Raising a lower bound a few operators at a time: 6 electrons in 5 orbitals of the cation [CH+]=C=C=S with its C3–S bond stretched to 1.70 Å

The cation C₃HS⁺ (SMILES [CH+]=C=C=S, with its heavy atoms numbered from the left), with its C3–S bond stretched from 1.51 to 1.70 Å. It lies along z. We keep 6 electrons in 5 localized RHF/cc-pVDZ orbitals, and freeze the other 28. Filled in the mean field: 1 = s(S), 2 = πx(C3–S), 3 = πy(C3–S). Empty: 4 = σ*(C3–S), 5 = πx*(C3–S).

Let a_p and b_p remove an up and a down electron from orbital p, and E_pq = a_p†a_q + b_p†b_q. Then H = Σ h_pq E_pq + ½ Σ (pq|rs) (E_pq E_rs − δ_qr E_ps) is defined by these rounded integrals, with h_pq = h_qp and (pq|rs) = (qp|rs) = (rs|pq). Any others are set to zero. That can drop small repulsion integrals, apart from their mean field, which we add to h. With that and the rounding, this H is only a model of the active space. Energies are in millihartree.
h11 = −3071, h22 = −2515, h33 = −2515, h44 = −2262, h55 = −1994, h14 = 71, h25 = 235
(11|11) = 569, (11|22) = 402, (11|33) = 402, (11|44) = 423, (11|55) = 308, (22|22) = 404, (22|33) = 369, (22|44) = 413, (22|55) = 366, (33|33) = 404, (33|44) = 413, (33|55) = 342, (44|44) = 514, (44|55) = 415, (55|55) = 462
(12|12) = 62, (13|13) = 62, (14|14) = 59, (15|15) = 33, (23|23) = 18, (24|24) = 25, (25|25) = 97, (34|34) = 25, (35|35) = 9, (45|45) = 31
(11|14) = 36, (11|25) = −106, (22|14) = −36, (22|25) = −30, (33|14) = −36, (33|25) = −21, (44|14) = −42, (44|25) = 4, (55|14) = −41, (55|25) = 73
(12|15) = −44, (12|24) = −19, (12|45) = 10, (13|34) = −19, (14|25) = −17, (15|24) = 9, (15|45) = −10, (23|35) = −4

E₀ is the lowest energy of this finite-basis H for 6 electrons with total spin 0. ⟨H⟩ is linear in the moments γ_pq = ⟨E_pq⟩ and Γ(pq|rs) = ⟨E_pq E_rs⟩ − δ_qr γ_ps, the spin-free one- and two-electron reduced density matrices (RDMs). As H is real, we can take the state to be real, with γ_pq = γ_qp and Γ(pq|rs) = Γ(rs|pq) = Γ(qp|sr). Minimizing ⟨H⟩ over all values of the moments that meet a chosen set of necessary conditions is a semidefinite program, and gives a lower bound (the variational 2-RDM method, or bootstrap).

Our operators are the excitations E_pq, the triplet excitations M_pq = √6 b_p†a_q, the singlet pairs S_pq = b_q a_p + b_p a_q, the triplet pairs T_pq = √6 a_q a_p, the hole pairs S† and T†, and c_p = √2 a_p and c†. The square roots only clear fractions. Averaging a state over all directions of its spin leaves γ and Γ unchanged, so we always do so, for trial states too. Then γ and Γ determine the averages of our operators' products. Normal ordering gives
⟨E_pq†E_rs⟩ = δ_pr γ_qs + Γ(qp|rs)
⟨M_pq†M_rs⟩ = 3δ_pr γ_qs − Γ(qp|rs) − 2Γ(qs|rp)
⟨S_pq†S_rs⟩ = Γ(pr|qs) + Γ(ps|qr)
For holes, add 2δ_pq w_rs + 2δ_rs w_pq − δ_ps w_rq − δ_rq w_ps to each Γ(pq|rs), where w = δ − γ.

The N-representability conditions that we impose are:
- Sum rules, two for the number of electrons and one for the total spin: Σ γ_pp = 6, Σ_r Γ(pq|rr) = 5γ_pq and Σ_r Γ(pr|rq) = −γ_pq.
- Box bounds: 0 ≤ γ_pp ≤ 2, 0 ≤ Γ(pp|qq) ≤ 4, and any other γ is within ±1 and Γ within ±2.
- ⟨A†A⟩ ≥ 0 for each single operator A above.
- The square O†O has ⟨O†O⟩ ≥ 0 for every real combination O of the operators in a chosen basis, so that their moment matrix ⟨A†B⟩ is positive semidefinite. It has a block for each type of operator, and the constant 1 counts as type E. Complete blocks give the P (S, T), Q (S†, T†) and G (E, M) conditions.

This H is small enough to diagonalize, so we do that first. To make a trial state, we take the main kets of the exact lowest state, and optimize and round their amplitudes. This trial state, which we don't normalize, gives an upper bound. In its kets, pq creates the singlet pair a_p†b_q† + a_q†b_p†, and pp creates a_p†b_p†.
ψ = 200|11 22 33⟩ − 29|11 33 55⟩ + 8|11 25 33⟩ − 6|22 33 44⟩ − 5|11 22 44⟩ − 4|11 33 44⟩ + 4|14 25 33⟩ − 3|22 33 55⟩ − 2|11 22 55⟩ + 2|12 33 45⟩ − |14 33 55⟩ + |33 44 55⟩
Its energy is U ≈ −10436.179, and its correlation energy, counted from its first ket, is 19.2. The orbitals hold 2.00, 1.95, 2.00, 0.01 and 0.05 electrons, each rounded separately. By the gap we mean U minus the lower bound, and by a gain or loss a rise or fall of the lower bound. We also solve with complete blocks beforehand, and use that bound and E₀ to judge our progress and decide when to stop.

We start with the operators that come nearest to annihilating ψ, those whose ⟨A†A⟩ in ψ is under 0.3 times its average over all states with this number and spin:
Block E: all but the constant, E11, E22, E33, E41, E42, E43, E51, E52 and E53
Block M: all but M41, M42, M43, M51, M52 and M53
Block S: all but S11, S12, S13, S22, S23 and S33
Block S†: all but S44†, S45† and S55†
Block T: all but T12, T13 and T23
Block T†: all but T45†
Block c: c4, c5
Block c†: c1†, c2†, c3†
The bound is then −11021.

At each step we look for single operators or small groups that would rule out the current minimizer, and shortlist them, mainly by cheap estimates that use ψ. We try each candidate by solving again, and keep the one that raises the bound most per operator. Those that we show or work through are picked afterwards: the winner, and a sample that favours large gains and violations. Choices are made before rounding, and ties or very near ties are broken arbitrarily. Gains, losses and computed bounds follow from the rounded gaps, so a very small gain or loss shows as zero. Moments, matrix entries, weights and other diagnostics are each rounded from unrounded values, so they can disagree in the last digits, or show as zero when small. Numbers are computed in floating point unless they are called proved. Proved bounds are rounded outwards, and the windows between them come from the printed numbers, as do percentages. By the minimizer we mean the optimal moments, taken near their analytic centre if they aren't unique.

The dual solution is a certificate: it writes ⟨H⟩ as the bound plus nonnegative terms, such as weighted squares. A term's slack is its value in ψ, so the slacks add up to the gap and show where the bound, or ψ, falls short. In a tight certificate, an operator's square can therefore have a large weight only if the operator nearly annihilates ψ. A certificate's split into squares isn't unique, so squares that we quote in different places can come from different splits. In tables, O combines the new operators, and perhaps some already in the basis, so that its square has a negative average at the minimizer.

Step 1. The gap is 585. We try 38 candidates, and show 7.
Terms with most slack, taking at most one from each block: 97(2 + Γ(25|25)) has 167; 59(2 + Γ(14|14)) has 114; 34(2 − Γ(14|25)) has 66.
The off-diagonal moments that lower the minimizer's energy most, relative to ψ, are Γ(11|25) = 2 (0.13 in ψ; coefficient −212 in ⟨H⟩, counting every term with this moment), Γ(25|25) = −2 (−0.28 in ψ; coefficient 97 in ⟨H⟩), γ14 = −1 (0.00 in ψ; coefficient 142 in ⟨H⟩) and Γ(14|14) = −2 (−0.06 in ψ; coefficient 59 in ⟨H⟩).
add | O | ⟨O†O⟩ | in ψ | gain
E33 | E14 + 0.4 E33 | −1.0 | 0.65 | 4
E52 | E14 − 0.6 E52 | −1.7 | 0.64 | 234
M51 | M15 − 0.6 M51 | −5.0 | 2.0 | 101
S22 | S44 + 0.6 S22 | −3.4 | 1.3 | 230
S44† | S11† + S22† + S44† | −12 | 3.7 | 216
S55† | S11† + S22† + S55† | −12 | 2.8 | 265
c4† | c1† − 0.4 c4† | −0.48 | 0.33 | 2
We keep S55†, which puts a singlet pair into πx*(C3–S). To see why S22† and S55† go together, note that S22†|11 33 55⟩ = S55†|11 22 33⟩. These kets have amplitudes −29 and 200 in ψ, so they cancel in S22† + 0.14 S55†. Its square averages to 0.0019 in ψ, against 0.084 for S22† alone. The new certificate has S55† in the square of S22† + 0.34 S11† + 0.16 S55† + 0.09 S33† + …, with weight 154, and its cross terms with S55† supply all of the coefficient 97 of Γ(25|25) in ⟨H⟩.

Step 2. The gap is 320. We try 32 candidates, and show 11.
Terms with most slack: 59(2 + Γ(14|14)) has 114; 34(2 − Γ(14|25)) has 66; 25(2 + Γ(24|24)) has 49.
(a) The minimizer has Γ(24|24) = −2 (−0.04 in ψ; coefficient 25 in ⟨H⟩), Γ(22|22) = 1.95 and Γ(44|44) = 0.00. For O = S44 + 0.6 S22,
⟨O†O⟩ = 2Γ(44|44) + 0.72Γ(22|22) + 2.4Γ(24|24) = 0.00 + 1.40 − 4.80 = −3.40, against 1.3 in ψ.
Adding S22 would constrain Γ(24|24), whose box-bound term has slack 49. It gains 49.
(b) The minimizer has Γ(34|34) = −2 (−0.05 in ψ; coefficient 25 in ⟨H⟩), Γ(14|14) = −2 (−0.06 in ψ; coefficient 59 in ⟨H⟩), γ11 = 2.00, γ33 = 2.00, γ44 = 0.00, Γ(11|11) = 2.00, Γ(13|13) = 0.00 and Γ(33|33) = 2.00. For O = S11† + S33† + S44†,
⟨O†O⟩ = [4 − 4γ11 + 2Γ(11|11)] + [4 − 4γ33 + 2Γ(33|33)] + [4 − 4γ44 + 2Γ(44|44)] + 4Γ(13|13) + 4Γ(14|14) + 4Γ(34|34) = 0.00 + 0.00 + 4.00 + 0.00 − 8.00 − 8.00 = −12.00, against 3.6 in ψ.
Adding S44† would constrain Γ(14|14), Γ(24|24) and Γ(34|34), whose box-bound terms have slack 114 + 49 + 49 = 212. It gains 215.
(c) The minimizer has γ22 = 1.95, Γ(22|44) = 0.00 and Γ(24|42) = 0.00. For O = M24 − 0.6 M42,
⟨O†O⟩ = [3γ44 − 2Γ(22|44) − Γ(24|42)] + 0.36[3γ22 − 2Γ(22|44) − Γ(24|42)] + 3.6Γ(24|24) = 0.00 + 2.11 − 7.20 = −5.09, against 2.0 in ψ.
Adding M42 would constrain Γ(14|25), Γ(24|24), Γ(15|24) and Γ(14|22), whose box-bound terms have slack 66 + 49 + 35 + 2 = 152. It gains 81.
Gains from other candidates: E41 → 172; M41 → 129; M52 → 18; S11 → 107; S12 → 2; S22 and S33 → 98; T13 → 2; c1 → 2.
We keep S44†, which puts a singlet pair into σ*(C3–S). Note that S11†|22 33 44⟩ = S44†|11 22 33⟩. These kets have amplitudes −6 and 200 in ψ, so they cancel in S11† + 0.03 S44†. Its square averages to 0.00089 in ψ, against 0.0045 for S11† alone. The new certificate has S44† in the square of S11† + 0.42 S22† + 0.42 S33† + 0.07 S44† + …, with weight 208, and its cross terms with S44† supply all of the coefficient 59 of Γ(14|14) in ⟨H⟩.

Step 3. The gap is 104.5. We try 20 candidates, and show 6.
Terms with most slack: 34(2 − Γ(14|25)) has 66; 18(2 + Γ(15|24)) has 35.
Off the diagonal, the energy is lowered most by Γ(14|25) = 2 (0.06 in ψ; coefficient −34 in ⟨H⟩) and Γ(15|24) = −2 (−0.06 in ψ; coefficient 18 in ⟨H⟩).
The minimizer has Γ(15|24) = −2 (−0.06 in ψ; coefficient 18 in ⟨H⟩), γ11 = 2.00, γ55 = 0.05, Γ(11|44) = 0.01, Γ(14|25) = 2, Γ(14|41) = 0.00, Γ(22|55) = 0.01 and Γ(25|52) = 0.00. For O = M25 − 0.3 M41,
⟨O†O⟩ = [3γ55 − 2Γ(22|55) − Γ(25|52)] + 0.09[3γ11 − 2Γ(11|44) − Γ(14|41)] + 0.6[Γ(14|25) + 2Γ(15|24)] = 0.13 + 0.54 − 1.20 = −0.53, against 0.63 in ψ.
Adding M41 would constrain Γ(14|25) and Γ(15|24), whose box-bound terms have slack 66 + 35 = 101. It gains 12.0.
Other candidates:
add | O | ⟨O†O⟩ | in ψ | gain
E41 | E25 − 0.6 E41 | −1.6 | 0.70 | 56.3
E52 | E14 − 0.6 E52 | −1.7 | 0.64 | 65.9
M42 | M15 + 0.3 M42 | −0.67 | 0.49 | 29.9
T12 | T45 − 0.5 T12 | −2.5 | 1.3 | 66.4
T45† | T12† − 0.5 T45† | −2.5 | 1.3 | 68.2
We keep T45†, which puts a triplet pair into σ*(C3–S) and πx*(C3–S). The new certificate has T45† in the square of T12† − 0.05 T45† + …, with weight 165, and its cross terms with T45† supply all of the coefficient 18 of Γ(15|24) in ⟨H⟩.

Step 4. The gap is 36.3. We try 15 candidates, and show 10.
Terms with most slack: 16(2 − Γ(14|25)) has 31.
(a) The minimizer has Γ(15|24) = 1.69 (−0.06 in ψ; coefficient 18 in ⟨H⟩), Γ(14|25) = 2 (0.06 in ψ; coefficient −34 in ⟨H⟩), γ11 = 1.99, γ55 = 0.05, Γ(11|44) = 0.00, Γ(14|41) = 0.00, Γ(22|55) = 0.01 and Γ(25|52) = 0.00. For O = M25 + 0.6 M41,
⟨O†O⟩ = [3γ55 − 2Γ(22|55) − Γ(25|52)] + 0.36[3γ11 − 2Γ(11|44) − Γ(14|41)] − 1.2[Γ(14|25) + 2Γ(15|24)] = 0.13 + 2.15 − 6.46 = −4.18, against 2.3 in ψ.
Adding M41 would constrain Γ(14|25), whose box-bound term has slack 31.1. It gains 26.6.
(b) The minimizer has γ22 = 1.95 and γ44 = 0.01. For O = E14 − 0.6 E52,
⟨O†O⟩ = [γ44 + Γ(14|41)] + 0.36[γ22 + Γ(25|52)] − 1.2Γ(14|25) = 0.01 + 0.70 − 2.40 = −1.69, against 0.64 in ψ.
Adding E52 would constrain Γ(14|25), whose box-bound term has slack 31.1. It gains 31.1.
(c) The minimizer has Γ(11|55) = 0.09, Γ(15|51) = −0.04, Γ(22|44) = 0.00 and Γ(24|42) = 0.00. For O = M24 + 0.6 M51,
⟨O†O⟩ = [3γ44 − 2Γ(22|44) − Γ(24|42)] + 0.36[3γ11 − 2Γ(11|55) − Γ(15|51)] − 1.2[2Γ(14|25) + Γ(15|24)] = 0.03 + 2.10 − 6.83 = −4.70, against 2.0 in ψ.
Adding M51 would constrain Γ(14|25), whose box-bound term has slack 31.1. It gains 28.0.
Gains from other candidates: E41 → 28.4; E42 → 22.9; E51 → 23.6; M42 → 28.5; M52 → 28.6; S12 → 28.0; S45† → 28.3.
We keep E52, which moves an electron from πx(C3–S) to πx*(C3–S). Note that E25|11 33 55⟩ = E52|11 22 33⟩. These kets have amplitudes −29 and 200 in ψ, so they cancel in E25 + 0.14 E52. Its square averages to 0.0083 in ψ, against 0.049 for E25 alone. The new certificate has E52 in the square of E14 − 0.59 E25 − 0.14 E55 − 0.13 E52 + …, with weight 60, and its cross terms with E52 supply −16 of the coefficient −34 of Γ(14|25) in ⟨H⟩.

If a square averages to −v at the minimizer, forcing it up to zero should raise the bound by about kv²/2, where k is its stiffness. A new operator often gains more than that, since it allows other squares too. One extra solve gives the stiffness of every square: 1/k = gᵀ(∇²Φ)⁻¹g, where g is the gradient of that average with respect to the independent moments, and Φ = −μ Σ log det is the interior-point solver's barrier, summed over the blocks and scalar inequalities, at the central path's point with μ = gap/200. These estimates can be a poor guide, so we leave them out at steps where box bounds account for much of the gap, and out of a step's table, or its set of worked examples, if that has an estimate far above the gap.

Step 5. The gap is 5.15. We try 21 candidates, and show 7.
(a) The minimizer has Γ(15|24) = −0.25 (−0.06 in ψ; coefficient 18 in ⟨H⟩), γ22 = 1.95, γ55 = 0.051, Γ(15|51) = −0.043 and Γ(24|42) = 0.00. For O = E15 + 0.1 E42,
⟨O†O⟩ = [γ55 + Γ(15|51)] + 0.01[γ22 + Γ(24|42)] + 0.2Γ(15|24) = 0.008 + 0.020 − 0.050 = −0.022, against 0.010 in ψ.
Adding E42 would give the enlarged matrix the lowest eigenvalue −0.026, whose eigenvector's square has stiffness 1700, which suggests a gain of 0.57. It gains 1.37.
(b) The minimizer has Γ(15|24) = −0.25 (−0.06 in ψ; coefficient 18 in ⟨H⟩). For A = M14, B = M25, C = M52 and D = M41,
⟨A†A⟩ = 3γ44 − 2Γ(11|44) − Γ(14|41) = 0.03
⟨A†B⟩ = −2Γ(12|54) − Γ(14|52) = 0.004, ⟨B†B⟩ = 3γ55 − 2Γ(22|55) − Γ(25|52) = 0.13
⟨A†C⟩ = −Γ(14|25) − 2Γ(15|24) = 0.40, ⟨B†C⟩ = −3Γ(25|25) = 0.87, ⟨C†C⟩ = 3γ22 − 2Γ(22|55) − Γ(25|52) = 5.83
⟨A†D⟩ = −3Γ(14|14) = 0.39, ⟨B†D⟩ = −Γ(14|25) − 2Γ(15|24) = 0.40, ⟨C†D⟩ = −2Γ(12|54) − Γ(14|52) = 0.00, ⟨D†D⟩ = 3γ11 − 2Γ(11|44) − Γ(14|41) = 5.97
So O = A + B − 0.2C − 0.1D has ⟨O†O⟩ = −0.21, against 0.034 in ψ.
Adding M41 and M52 would give eigenvalue −0.11 and stiffness 130, so we expect 0.79. They gain 1.32, and separately they gain 0.23 and 0.84.
Gains from other candidates: E22 → 0.45; E41 → 0.86; E51 → 1.17; M52 → 0.84; S45† → 0.51.
We keep E42, which moves an electron from πx(C3–S) to σ*(C3–S). Note that E15|14 25 33⟩ = −E42|11 22 33⟩ and E15|12 33 45⟩ = −E42|11 22 33⟩. In ψ, |14 25 33⟩, |12 33 45⟩ and |11 22 33⟩ have amplitudes 4, 2 and 200, so they cancel in E15 + 0.03 E42. Its square averages to 0.00055 in ψ, against 0.0023 for E15 alone. The new certificate has E42 in the square of E15 + 0.19 E24 − 0.18 E54 + 0.06 E42 + …, with weight 148, and its cross terms with E42 supply all of the coefficient 18 of Γ(15|24) in ⟨H⟩.

Step 6. The gap is 3.78. We try 23 candidates.
Slack in each block or other part of the certificate, leaving out any that rounds to zero: E 1.58, M 0.87, S 0.10, S† 1.23.
As a check, we then solve for each operator not yet in block E, with these gains: the constant → 0.27; E11 → 0.27; E22 → 0.26; E33 → 0.26; E41 → 1.49; E43 → 0.17; E51 → 0.29; E53 → 0.00.
And for each not yet in block M: M41 → 0.04; M42 → 0.02; M43 → 0.08; M51 → 0.10; M52 → 0.21; M53 → 0.00.
And for each not yet in block S: S11 → 0.12; S12 → 0.01; S13 → 0.00; S22 → 0.32; S23 → 0.00; S33 → 0.01.
And for each not yet in block S†: S45† → 0.02.
The best of these is also the best of our candidates. We keep E41, which moves an electron from s(S) to σ*(C3–S). Note that E14|22 33 44⟩ = E41|11 22 33⟩. These kets have amplitudes −6 and 200 in ψ, so they cancel in E14 + 0.03 E41. Its square averages to 0.0019 in ψ, against 0.0036 for E14 alone. The new certificate has E41 in the square of E14 − 0.17 E25 − 0.07 E52 + 0.05 E41 + …, with weight 225, and its cross terms with E41 supply 22 of the coefficient 59 of Γ(14|14) in ⟨H⟩.

Step 7. The gap is 2.292. We try 17 candidates, and show 8.
Slack by part: E 0.77, M 0.90, S 0.09, S† 0.48, T† 0.05.
Terms with most slack: the square of E15 + 0.4 E24 − 0.28 E54 − 0.08 E45 + … with weight 108 has 0.38; the square of M12 + 0.6 M15 + 0.34 M54 − 0.26 M24 + … with weight 38 has 0.36; the square of S33† + 0.97 S22† + 0.79 S11† − 0.24 S14† + … with weight 67 has 0.34.
(a) The minimizer has Γ(12|54) = 0.006 (0.000 in ψ; coefficient 20 in ⟨H⟩) and Γ(15|24) = −0.09 (−0.06 in ψ; coefficient 18 in ⟨H⟩). For A = M25, B = M14 and C = M52,
⟨A†A⟩ = 3γ55 − 2Γ(22|55) − Γ(25|52) = 0.123
⟨A†B⟩ = −2Γ(12|54) − Γ(14|52) = 0.004, ⟨B†B⟩ = 3γ44 − 2Γ(11|44) − Γ(14|41) = 0.011
⟨A†C⟩ = −3Γ(25|25) = 0.860, ⟨B†C⟩ = −Γ(14|25) − 2Γ(15|24) = 0.101, ⟨C†C⟩ = 3γ22 − 2Γ(22|55) − Γ(25|52) = 5.84
So O = A + 0.6B − 0.16C has ⟨O†O⟩ = −0.013, against 0.0054 in ψ.
Adding M52 would give eigenvalue −0.013 and stiffness 1300, so we expect 0.11. It gains 0.193.
(b) The minimizer has Γ(25|52) = 0.0004 (0.0031 in ψ; coefficient 97 in ⟨H⟩) and Γ(14|25) = 0.085 (0.058 in ψ; coefficient −34 in ⟨H⟩). For A = E25, B = E52, C = E11 and D = E41,
⟨A†A⟩ = γ55 + Γ(25|52) = 0.0492
⟨A†B⟩ = Γ(25|25) = −0.2868, ⟨B†B⟩ = γ22 + Γ(25|52) = 1.953
⟨A†C⟩ = Γ(11|25) = 0.134, ⟨B†C⟩ = Γ(11|25) = 0.13, ⟨C†C⟩ = γ11 + Γ(11|11) = 3.99
⟨A†D⟩ = Γ(14|25) = 0.085, ⟨B†D⟩ = Γ(14|52) = −0.02, ⟨C†D⟩ = Γ(11|14) = −0.05, ⟨D†D⟩ = γ11 + Γ(14|41) = 1.99
So O = A + 0.15B − 0.04C − 0.04D has ⟨O†O⟩ = −0.0023, against 0.0012 in ψ.
Adding E11 would give eigenvalue −0.0082 and stiffness 8800, so we expect 0.30. It gains 0.366.
Gains from other candidates: the constant → 0.351; E22 → 0.334; E33 → 0.350; E43 → 0.165; S22 → 0.306; S33 → 0.022.
We keep E11, which counts the electrons in s(S).

Step 8. The gap is 1.926. We try 17 candidates.
Off the diagonal, the energy is lowered most by Γ(14|14) = −0.079 (−0.060 in ψ; coefficient 59 in ⟨H⟩), Γ(15|24) = −0.10 (−0.06 in ψ; coefficient 18 in ⟨H⟩) and Γ(34|34) = −0.075 (−0.049 in ψ; coefficient 25 in ⟨H⟩).
As a check, we then solve for each operator not yet in block E, with these gains: the constant → 0.071; E22 → 0.088; E33 → 0.013; E43 → 0.088; E51 → 0.542; E53 → 0.000.
And for each not yet in block M: M41 → 0.021; M42 → 0.006; M43 → 0.060; M51 → 0.023; M52 → 0.165; M53 → 0.000.
And for each not yet in block S: S11 → 0.016; S12 → 0.007; S13 → 0.000; S22 → 0.265; S23 → 0.000; S33 → 0.008.
And for each not yet in block S†: S45† → 0.051.
The best of these is also the best of our candidates. We keep E51, which moves an electron from s(S) to πx*(C3–S).

Step 9. The gap is 1.384. We try 14 candidates, and show 8.
Terms with most slack: the square of M12 + 0.93 M54 + 0.22 M24 − 0.22 M45 + … with weight 19 has 0.37; the square of S33† + S11† + 0.54 S22† − 0.17 S25† + … with weight 81 has 0.23.
(a) The minimizer has Γ(34|34) = −0.074 (−0.049 in ψ; coefficient 25 in ⟨H⟩), Γ(14|14) = −0.079 (−0.060 in ψ; coefficient 59 in ⟨H⟩), Γ(11|11) = 1.99, Γ(12|12) = 0.01, Γ(13|13) = 0.00, Γ(22|22) = 1.95, Γ(23|23) = 0.00, Γ(24|24) = −0.049, Γ(33|33) = 2.00 and Γ(44|44) = 0.0047. For O = S44 + 0.04 S11 + 0.04 S33 + 0.02 S22,
⟨O†O⟩ = 2Γ(44|44) + 0.0032Γ(11|11) + 0.0032Γ(33|33) + 0.0008Γ(22|22) + 0.16Γ(14|14) + 0.16Γ(34|34) + 0.08Γ(24|24) + 0.0064Γ(13|13) + 0.0032Γ(12|12) + 0.0032Γ(23|23) = 0.0237 (diagonal) − 0.0284 (cross terms) = −0.0047, against 0.0015 in ψ.
Adding S11, S22 and S33 would give eigenvalue −0.028 and stiffness 1000, so we expect 0.39. They gain 0.652, and separately they gain 0.012, 0.224 and 0.008.
(b) The minimizer has Γ(45|45) = −0.004 (0.007 in ψ; coefficient 31 in ⟨H⟩), Γ(25|25) = −0.286 and Γ(55|55) = 0.042. For O = S55 + 0.9 S44 + 0.2 S22,
⟨O†O⟩ = 2Γ(55|55) + 1.62Γ(44|44) + 0.08Γ(22|22) + 3.6Γ(45|45) + 0.8Γ(25|25) + 0.72Γ(24|24) = 0.084 + 0.008 + 0.156 − 0.014 − 0.229 − 0.035 = −0.030, against 0.017 in ψ.
Adding S22 would give eigenvalue −0.018 and stiffness 1100, so we expect 0.18. It gains 0.224.
Gains from other candidates: the constant → 0.092; E22 → 0.089; M41 and M52 → 0.074; M43 → 0.051; M51 → 0.010; S11 → 0.012.
We keep S22, which takes a singlet pair from πx(C3–S).

Step 10. The gap is 1.160. We try 14 candidates, and show 9.
(a) The minimizer has Γ(45|45) = 0.0029 (0.007 in ψ; coefficient 31 in ⟨H⟩), Γ(11|11) = 1.99, Γ(12|12) = 0.01, Γ(14|14) = −0.076, Γ(15|15) = −0.034, Γ(22|22) = 1.95, Γ(24|24) = −0.035, Γ(25|25) = −0.283, Γ(44|44) = 0.0033 and Γ(55|55) = 0.0430. For O = S44 + 0.8 S55 + 0.13 S22 + 0.05 S11,
⟨O†O⟩ = 2Γ(44|44) + 1.28Γ(55|55) + 0.0338Γ(22|22) + 0.005Γ(11|11) + 3.2Γ(45|45) + 0.52Γ(24|24) + 0.2Γ(14|14) + 0.416Γ(25|25) + 0.16Γ(15|15) + 0.026Γ(12|12) = 0.1375 (diagonal) − 0.1470 (cross terms) = −0.0095, against 0.0049 in ψ.
Adding S11 would give eigenvalue −0.0062 and stiffness 10000, so we expect 0.19. It gains 0.105.
(b) The minimizer has Γ(34|34) = −0.080 (−0.049 in ψ; coefficient 25 in ⟨H⟩), Γ(13|13) = 0.00 and Γ(33|33) = 2.00. For O = S44 + 0.04 S11 + 0.04 S33,
⟨O†O⟩ = 2Γ(44|44) + 0.0032Γ(11|11) + 0.0032Γ(33|33) + 0.16Γ(14|14) + 0.16Γ(34|34) + 0.0064Γ(13|13) = 0.0066 + 0.0064 + 0.0064 − 0.0122 − 0.0128 + 0.0000 = −0.0056, against 0.0030 in ψ.
Adding S11 and S33 would give eigenvalue −0.012 and stiffness 6400, so we expect 0.46. They gain 0.428, and separately they gain 0.105 and 0.082.
Gains from other candidates: the constant → 0.081; E22 → 0.084; E33 → 0.037; E43 → 0.158; M41 and M52 → 0.142; M43 → 0.244; M52 → 0.108.
We keep M43, which moves an electron from πy(C3–S) to σ*(C3–S) and flips its spin.

Step 11. The gap is 0.916. We try 12 candidates, and show 6.
Slack by part: E 0.27, M 0.19, S 0.16, S† 0.26, T† 0.04.
Terms with most slack: the square of S55 + 0.52 S25 + 0.31 S44 − 0.15 S14 + … with weight 37 has 0.14; the square of M11 + 0.45 M44 − 0.37 M22 + 0.34 M55 + … with weight 53 has 0.11.
(a) The minimizer has Γ(14|14) = −0.072 (−0.060 in ψ; coefficient 59 in ⟨H⟩), Γ(34|34) = −0.060 (−0.049 in ψ; coefficient 25 in ⟨H⟩), Γ(11|11) = 1.99, Γ(12|12) = 0.01, Γ(13|13) = 0.00, Γ(22|22) = 1.95, Γ(23|23) = 0.01, Γ(24|24) = −0.044, Γ(33|33) = 2.00 and Γ(44|44) = 0.0039. For O = S44 + 0.04 S11 + 0.03 S33 + 0.02 S22,
⟨O†O⟩ = 2Γ(44|44) + 0.0032Γ(11|11) + 0.0018Γ(33|33) + 0.0008Γ(22|22) + 0.16Γ(14|14) + 0.12Γ(34|34) + 0.08Γ(24|24) + 0.0048Γ(13|13) + 0.0032Γ(12|12) + 0.0024Γ(23|23) = 0.0193 (diagonal) − 0.0222 (cross terms) = −0.0029, against 0.00064 in ψ.
Adding S11 and S33 would give eigenvalue −0.0091 and stiffness 9600, so we expect 0.40. They gain 0.271, and separately they gain 0.105 and 0.067.
(b) The minimizer has Γ(14|14) = −0.072 (−0.060 in ψ; coefficient 59 in ⟨H⟩). For A = M14, B = M41 and C = M52,
⟨A†A⟩ = 3γ44 − 2Γ(11|44) − Γ(14|41) = 0.0075
⟨A†B⟩ = −3Γ(14|14) = 0.216, ⟨B†B⟩ = 3γ11 − 2Γ(11|44) − Γ(14|41) = 5.98
⟨A†C⟩ = −Γ(14|25) − 2Γ(15|24) = 0.080, ⟨B†C⟩ = −2Γ(12|54) − Γ(14|52) = 0.01, ⟨C†C⟩ = 3γ22 − 2Γ(22|55) − Γ(25|52) = 5.84
So O = A − 0.04B − 0.01C has ⟨O†O⟩ = −0.0012, against 0.00062 in ψ.
Adding M41 and M52 would give eigenvalue −0.0077 and stiffness 1400, so we expect 0.042. They gain 0.079, and separately they gain 0.010 and 0.027.
Gains from other candidates: E22 → 0.016; M41 → 0.010; S11 → 0.105; S33 → 0.067.
We keep S11 and S33. The new certificate has S33 in the square of S44 + 0.42 S55 − 0.13 S14 + 0.03 S33 + …, with weight 72, and its cross terms with S33 supply 9.0 of the coefficient 25 of Γ(34|34) in ⟨H⟩.

With 12 operators added, the bound is −10436.824 and the gap is 0.645. We stop here, because little is left to gain in this way.

To judge what completing one block would gain, we can add up kv²/2 over the negative eigenvectors that it would have at the last minimizer:
block | lowest eigenvalue | Σ kv²/2 | gain
E | −0.00030 | 0.005 | 0.012
M | −0.010 | 0.094 | 0.099
S | 0 | 0 | 0.000
S† | −0.000095 | 0.006 | 0.011
T | 0.0018 | 0 | 0.000
Completing every block, which gives all of P, Q and G, would leave a gap of 0.541. Adding the T1 and T2 conditions as well, ⟨O†O + OO†⟩ ≥ 0 for every cubic O, would leave 0.061.

Call an orbital full if it holds over 1.5 electrons in ψ, empty if under 0.5, and otherwise half-full. This is what the bound loses when a whole class of operators is taken out of the basis, leaving aside the constant and any linear operators:
block | takes electrons from | puts them into | operators | loss
E | full | full | 7 | 0.684
E | empty | full | 6 | 34.6
E | full | empty | 4 | 34.7
E | empty | empty | 4 | 0.552
M | full | full | 9 | 0.108
M | empty | full | 6 | 0.166
M | full | empty | 1 | 0.087
M | empty | empty | 4 | 0.145
S | full, full | – | 3 | 0.688
S | empty, full | – | 6 | 0.160
S | empty, empty | – | 3 | 0.732
S† | – | full, full | 6 | 3.60
S† | – | empty, full | 6 | 0.576
S† | – | empty, empty | 2 | 1.840
T | empty, full | – | 6 | 0.000
T | empty, empty | – | 1 | 0.000
T† | – | full, full | 3 | 0.000
T† | – | empty, full | 6 | 0.183
T† | – | empty, empty | 1 | 0.000

The sum-of-squares certificate for the conditions that we chose, rounded to rational numbers and verified in exact arithmetic, proves E₀ ≥ −10436.825. These are some of its main squares:
weight | operator | slack
283 | E14 − 0.1 E25 − 0.06 E55 − 0.04 E52 + … | 0.04
152 | S11† + 0.22 S14† + 0.14 S33† + 0.14 S22† + … | 0.02
128 | E25 + 0.16 E44 + 0.15 E52 + 0.08 E55 + … | 0.05
121 | M44 + 0.88 M11 + 0.51 M22 + 0.39 M55 + … | 0.07
83 | S55 + 0.42 S25 − 0.2 S14 + 0.13 S22 + … | 0.02
20 | S22† − 0.23 S25† − 0.14 S14† + 0.14 S55† + … | 0.01
Since E14 puts an electron into the nearly full s(S), it nearly annihilates ψ, and its square averages to only 0.0036 there.

With the trial state, we have proved −10436.825 ≤ E₀ ≤ −10436.179, a window of 0.646, or 3.4% of ψ's correlation energy. Our earlier diagonalization gave E₀ ≈ −10436.237, so the lower bound is off by 0.588 and the upper by 0.058.